Is there a gap in a qubit chain with the move 1010 ↔ 1101?

Each site of an infinite chain has the states |0⟩, |1⟩, and H = Σhᵢ, where hᵢ acts on 4 consecutive sites as P₁ + 2P₂, with orthogonal projectors on
P₁: 2|1010⟩ − 3|1101⟩
P₂: the span of |0011⟩, |0111⟩
Bound Δ, the infimum of the positive spectrum over all finite defects and domain walls between zero-energy states.

All bounds are rounded outwards (lower ones down, upper ones up).

Up to period 3, the repeating patterns on which no term acts are 0, 1 and 001.

Upper bounds. H maps a finite defect in such patterns only to other shapes and positions of it, and any positive level among these is at least Δ (z is the Bloch phase per step, tried at ±1). A search of hundreds of defects for low levels gave these examples:
- …000 110 111… and …000 1010 111… form a closed class, which stays in place. On it 13H = [[61,−6], [−6,30]]. Here the lowest level is (91 − √1105)/26 ≤ 2.222.
- …000 11 000… cannot move. On it H = 2.
- …111 01 000… only hops, in steps of 1. On it 13H = 13 − 6z − 6z⁻¹. At z = 1 this is 1/13.

On 5 sites, h₁+h₂ splits the strings on which it acts into connected classes:
00011 (and 5 more with this spectrum): 2
00111: 4
01010 01101 (and 1 more with this spectrum): [[4,−6], [−6,9]]/13, eigenvalues 0, 1
10100 11010 11101: [[4,−6,0], [−6,13,−6], [0,−6,9]]/13, eigenvalues 0, 7/13, 19/13

On 7 sites, h₁+h₂+h₃+h₄ has these lowest classes:
0001010 0001101 (and 4 more with this spectrum): [[4,−6], [−6,35]]/13, characteristic polynomial 13x² − 39x + 8, eigenvalues (39 − √1105)/26, (39 + √1105)/26
0010100 0011010 0011101: [[4,−6,0], [−6,39,−6], [0,−6,61]]/13, characteristic polynomial 169x³ − 1352x² + 2707x − 552, eigenvalues 0.229, 2.96, 4.81
0101000 0110100 0111010 0111101: [[4,−6,0,0], [−6,13,−6,0], [0,−6,39,−6], [0,0,−6,35]]/13, characteristic polynomial 169x⁴ − 1183x³ + 2567x² − 1721x + 96, eigenvalues 0.0612, 1.13, 2.41, 3.39
0101001 0110101 0111011: [[4,−6,0], [−6,13,−6], [0,−6,35]]/13, characteristic polynomial 169x³ − 676x² + 575x − 32, eigenvalues 0.0598, 1.12, 2.82
1010010 1010101 1011011 1101010 1101101 1110110: [[4,0,0,−6,0,0], [0,8,−6,0,−6,0], [0,−6,9,0,0,0], [−6,0,0,17,−6,−6], [0,−6,0,−6,18,0], [0,0,0,−6,0,9]]/13, eigenvalues 0, 0.125, 0.545, 0.920, 1.38, …
1010100 1011010 1011101 1101100: [[8,−6,0,−6], [−6,13,−6,0], [0,−6,35,0], [−6,0,0,9]]/13, characteristic polynomial 2197x⁴ − 10985x³ + 16055x² − 7267x + 288, eigenvalues 0.0437, 0.786, 1.35, 2.82

Lower bounds. Let εₘ be the least nonzero level of m consecutive terms with open ends. Terms more than 3 apart commute, so their products are ≥ 0, and ‖h‖ ≤ 2. Squaring the block and adding its translates, as Knabe did, then gives Δ ≥ (mεₘ − 3² × 2)/(m − 3), which no length below makes positive. A semidefinite program also looks for a γ for which H² − γH splits into positive m-term pieces and positive distant products, so Δ ≥ γ.
m | largest matrix | εₘ ≥ | in the class of | unknowns in the program | γ | seconds
4 | 6 | 0.0437 | 1010100 | 42 | fails (≈ −0.94) | 0.04
5 | 10 | 0.00515 | 10100010 | 127 | fails (≈ −0.79) | 0.08
6 | 15 | 0.00223 | 101000010 | 372 | fails (≈ −0.16) | 0.2
7 | 25 | 0.000972 | 1010000010 | 1009 | fails (≈ −0.043) | 0.6
8 | 44 | 0.000426 | 10100000010 | 2779 | fails (≈ −0.018) | 7
9 | 70 | 0.000188 | 101000000010 | 7773 | fails (≈ −0.0045) | 97

So Δ ≤ 1/13, and none of these lower bounds is positive.